Random springs in a harmonic plaquette square lattice: the zero-point energy

Atoms of mass 1 on the infinite plaquette square lattice (disjoint 2×2 plaquettes, joined by link bonds) have one displacement x each. A site has 2 plaquette bonds and 2 link bonds. A bond costs ½K(x_i − x_j)², with K = 10 (plaquette) and 1 (link), and each site has a tether 10x². Independently, with probability 2/3, each link bond has its stiffness multiplied by 4.
Bound the quantum ground-state energy per atom, e, with ħ = 1.

Bounds and ranges, including those in percent, are rounded outwards (lower ends down, upper ends up). Gaps and other percentages come from the printed bounds.

Let ξ = 1 or 4 be the factor on a link bond's stiffness, so that ξ_k = ⟨ξᵏ⟩ = 3, 11, 43, 171. With D the force-constant matrix in mass-weighted coordinates, e = ½ tr √D per atom. This is 3.190169 to 3.190170 if every ξ = 1, and 3.417149 to 3.417150 if every ξ = 4. It is jointly concave in the ξ's and, as a trace norm, jointly convex in their square roots. By Jensen's inequality, the uniform crystal with ξ = 3 gives e ≤ 3.3442, and that with ξ = 25/9 = ⟨√ξ⟩² gives e ≥ 3.3275. Raising one ξ lowers D^(−1/2), and with it the slope of e in any other, so e is also concave in the probability. Two pure domains thus give e ≥ 1/3 × 3.190169 + 2/3 × 3.417149 ≥ 3.3414.

At most μ₀ = 1 mode per atom can have ω > 0. The moments μ_k = tr Dᵏ per atom are sums over closed walks on the springs. Staying on one has the weight K(1/m_i + 1/m_j), and stepping to another at the same atom ±K/m (a tether is a spring with one end fixed). Using one link bond j times brings a factor ξ_j:
μ₁ = 40 + 2ξ₁ = 46
μ₂ = 1800 + 160ξ₁ + 4ξ₂ + 2ξ₁² = 2342
μ₃ = 88000 + 10800ξ₁ + 480ξ₂ + 240ξ₁² + 8ξ₃ + 12ξ₁ξ₂ = 128580
μ₄ = 4560000 + 704000ξ₁ + 41600ξ₂ + 22800ξ₁² + 1280ξ₃ + 1920ξ₁ξ₂ + 16ξ₄ + 32ξ₁ξ₃ + 18ξ₂² + 4ξ₁²ξ₂ + 2ξ₁⁴ = 7462800

Now 2e sums ω over the modes, and μ_k sums ω²ᵏ. By Hölder's inequality, e ≤ ½√(μ₀μ₁) ≤ 3.3912 and e ≥ ½√(μ₁³/μ₂) ≥ 3.2233. Polynomials that are nonnegative for ω ≥ 0 and have no odd power beyond ω, summed over the modes, do better:
(ω − 6)²(ω − 8)²(ω² + 28ω + 244) = ω⁶ − 248ω⁴ + 35920ω² − 263424ω + 562176 ≥ 0, so 526848e ≤ 562176μ₀ + 35920μ₁ − 248μ₂ + μ₃, or e ≤ 3.3450.
ω(ω − 6)²(ω − 8)²(61ω³ + 1708ω² + 17236ω + 65856) = 61ω⁸ − 12776ω⁶ + 1033936ω⁴ − 48798720ω² + 151732224ω ≥ 0, so 303464448e ≥ 48798720μ₁ − 1033936μ₂ + 12776μ₃ − 61μ₄, or e ≥ 3.3307.

Such polynomials with n double roots need the moments up to μ_2n, and the best roots are Gauss nodes. The moments are exact, from an expansion in the fluctuations of ξ with the listed number of terms.
n | μ_2n/μ_(2n−1) | terms | e ≥ | e ≤ | gap/upper bound | seconds from n − 1 to n
2 | 58.0 | 48 | 3.3309 | 3.3445 | 0.41% | 0.002
3 | 62.4 | 212 | 3.34187 | 3.34251 | 0.019% | 0.003
4 | 65.2 | 873 | 3.342387 | 3.342454 | 0.0020% | 0.004
5 | 66.8 | 3481 | 3.342442 | 3.342449 | 0.00021% | 0.01
In all, 3.342442 ≤ e ≤ 3.342449.

The random mixture lies 0.028% to 0.029% above two pure domains. At other probabilities, with n = 9:
probability | μ₁ | μ₂ | e ≥ | e ≤ | excess over domains
0.1 | 42.6 | 2021.38 | 3.213259 | 3.213260 | 0.012% to 0.013%
0.25 | 43.5 | 2105.125 | 3.247728 | 3.247729 | 0.025% to 0.026%
0.5 | 45 | 2246.5 | 3.304740 | 3.304741 | 0.032% to 0.033%
0.75 | 46.5 | 2390.125 | 3.361212 | 3.361213 | 0.024% to 0.025%
0.9 | 47.4 | 2477.38 | 3.394838 | 3.394839 | 0.011% to 0.012%